Young-diagram inequalities for an SU(3) strip with three sites, three triangles and four squares per cell

For each n ∈ ℤ, the sites aₙ, bₙ and cₙ have three states (colours), P swaps two sites, and

H = Σₙ [P(aₙ, bₙ) + P(bₙ, cₙ) + P(aₙ, cₙ) + P(aₙ, aₙ₊₁) + P(cₙ, cₙ₊₁) + P(bₙ, aₙ₊₁) + P(cₙ, bₙ₊₁)].

Bound the ground-state energy per cell, e, in exact rationals.

Bounds and percentage ranges are rounded outwards (lower ends down, upper ends up), but values after ≈ are rounded to the nearest. The gap and percentages come from the printed bounds.

Averaged over n, let x = ⟨P(aₙ, bₙ) + P(bₙ, cₙ)⟩/2, y = ⟨P(aₙ, cₙ)⟩, z = ⟨P(aₙ, aₙ₊₁) + P(cₙ, cₙ₊₁)⟩/2 and u = ⟨P(bₙ, aₙ₊₁) + P(cₙ, bₙ₊₁)⟩/2, so that e = 2x + y + 2z + 2u. A block here is two groups of sites, with one coupling inside each and one between them. The sum P(A) of all swaps in a group equals Σ(column − row) over the boxes of its Young diagram, which has at most three rows and is written by row lengths. The swaps across are P(A; B) = P(A ∪ B) − P(A) − P(B), and α⊗β → γ gives the diagrams of A, B and A ∪ B. A block's lowest level, averaged over its images under the lattice's symmetries, is a linear inequality on the means, and a linear program combines these.

Single bonds give x ≥ −1, y ≥ −1, z ≥ −1 and u ≥ −1, so e ≥ −2 − 1 − 2 − 2 = −7. Such blocks of three gain nothing in x, y, z and u alone.

Blocks of four sites:
- P(a₁, b₂, a₃; a₂) is least for [21]⊗[1] → [211], at −2 − 0 = −2, so x + 2z ≥ −2 (the last optimum had −3).
- P(b₁, b₂; c₁, a₂) is least for [11]⊗[2] → [211], at −2 + 1 − 1 = −2, tied with [2]⊗[11] → [211] and [2]⊗[2] → [22], so x + u ≥ −1 (was −2).
- P(a₁, c₂; c₁, a₂) is least for [11]⊗[2] → [211], at −2 + 1 − 1 = −2, tied with [2]⊗[11] → [211] and [2]⊗[2] → [22], so y + z ≥ −1 (was −2).
- P(a₁, b₁, a₃; a₂) is least for [21]⊗[1] → [211], at −2 − 0 = −2, so 2z + u ≥ −2 (was −3).
Then e = (1/4)(x + 2z) + (7/4)(x + u) + (y + z) + (1/4)(2z + u) ≥ −1/2 − 7/4 − 1 − 1/2 = −15/4 = −3.75. An optimal point is x = −1/2, y = −1/4, z = −3/4, u = −1/2.

Blocks of five sites:
- P(a₁, b₁, b₂, a₃; a₂) is least for [22]⊗[1] → [221], at −2 − 0 = −2, tied with [31]⊗[1] → [311], so x + 2z + u ≥ −2 (was −5/2).
Then e = (1/2)(x + 2z + u) + (3/2)(x + u) + (y + z) ≥ −1 − 3/2 − 1 = −7/2 = −3.5. An optimal point is x = −1/2, y = −1/2, z = −1/2, u = −1/2.

Blocks of six sites:
- P(a₁, b₁, b₂, c₂, a₃; a₂) is least for [32]⊗[1] → [321], at 0 − 2 = −2, tied with [41]⊗[1] → [411], so x + y + 2z + u ≥ −2 (was −5/2).
Then e = (x + y + 2z + u) + (x + u) ≥ −2 − 1 = −3. An optimal point is x = 0, y = −1, z = 0, u = −1.

All two-group blocks of up to six among seven consecutive sites (ordered a₁, b₁, c₁, a₂, …), with 12 unknowns, stay at −3.

From above, take products of antisymmetrized blocks. A swap is −1 inside one, and between blocks its mean is the chance of equal colours. Periods of 1, 2, 3 and 4 cells were searched.
- Single sites, repeated every two cells: give colour 1 to a₁, c₂, colour 2 to b₁, b₂ and colour 3 to c₁, a₂. Then x = 0, y = 0, z = 0 and u = 0, so e ≤ 0.
- Pairs, repeated every two cells: antisymmetrize b₁c₁ in colours {1, 2} and a₂b₂ in colours {1, 2}; give colour 3 to a₁, c₂. Then x = (2×0 − 2×1)/4 = −1/2, y = 0, z = 0 and u = (2×1/2 + 2×0)/4 = 1/4, so e ≤ −1/2 = −0.5.
- Up to three sites, repeated every cell: antisymmetrize a₁b₁c₁ in a singlet. Then x = −1, y = −1, z = 1/3 and u = 1/3, so e ≤ −5/3 ≈ −1.6667.

Numerically, weighted clusters of 9 sites certify e ≥ −2.884 (0.8 s for the best cluster tried), and a matrix-product state of bond dimension 32 certifies e ≤ −2.817 (3 s). The gap between the rational bounds −3 and −5/3 is 1.33, about 26% of the best upper bound's depth below the infinite-temperature energy of 7/3. By the numerical bounds, the rational lower bound's own error is 8 to 14% of that gap.

The matrix-product state has x = −0.628, y = −0.389, z = −0.247 and u = −0.339 (uncertified). Its excess over −3, which includes its own error, is the sum of each inequality's slack times its multiplier:

inequality | slack | multiplier | product
x + y + 2z + u ≥ −2 | 0.150 | 1 | 0.150
x + u ≥ −1 | 0.033 | 1 | 0.033

These products, from the rounded means, add up to 0.183.

With coupling J on the u bonds, e = 2x + y + 2z + 2Ju. Other blocks then matter too:
- 2P(a₁, c₁; b₁) − P(a₁, c₁) is least for [11]⊗[1] → [111], at 2(−3 + 1) − (−1) = −3, tied with [2]⊗[1] → [21], so 4x − y ≥ −3.
- P(a₁, b₂, c₂, a₃; a₂) is least for [22]⊗[1] → [221], at −2 − 0 = −2, tied with [31]⊗[1] → [311], so x + y + 2z ≥ −2.

J | optimal x, y, z, u | e ≥
0 to 1 | −1, −1, 0, 0 | −3
1 to 4 | 0, −1, 0, −1 | −1 − 2J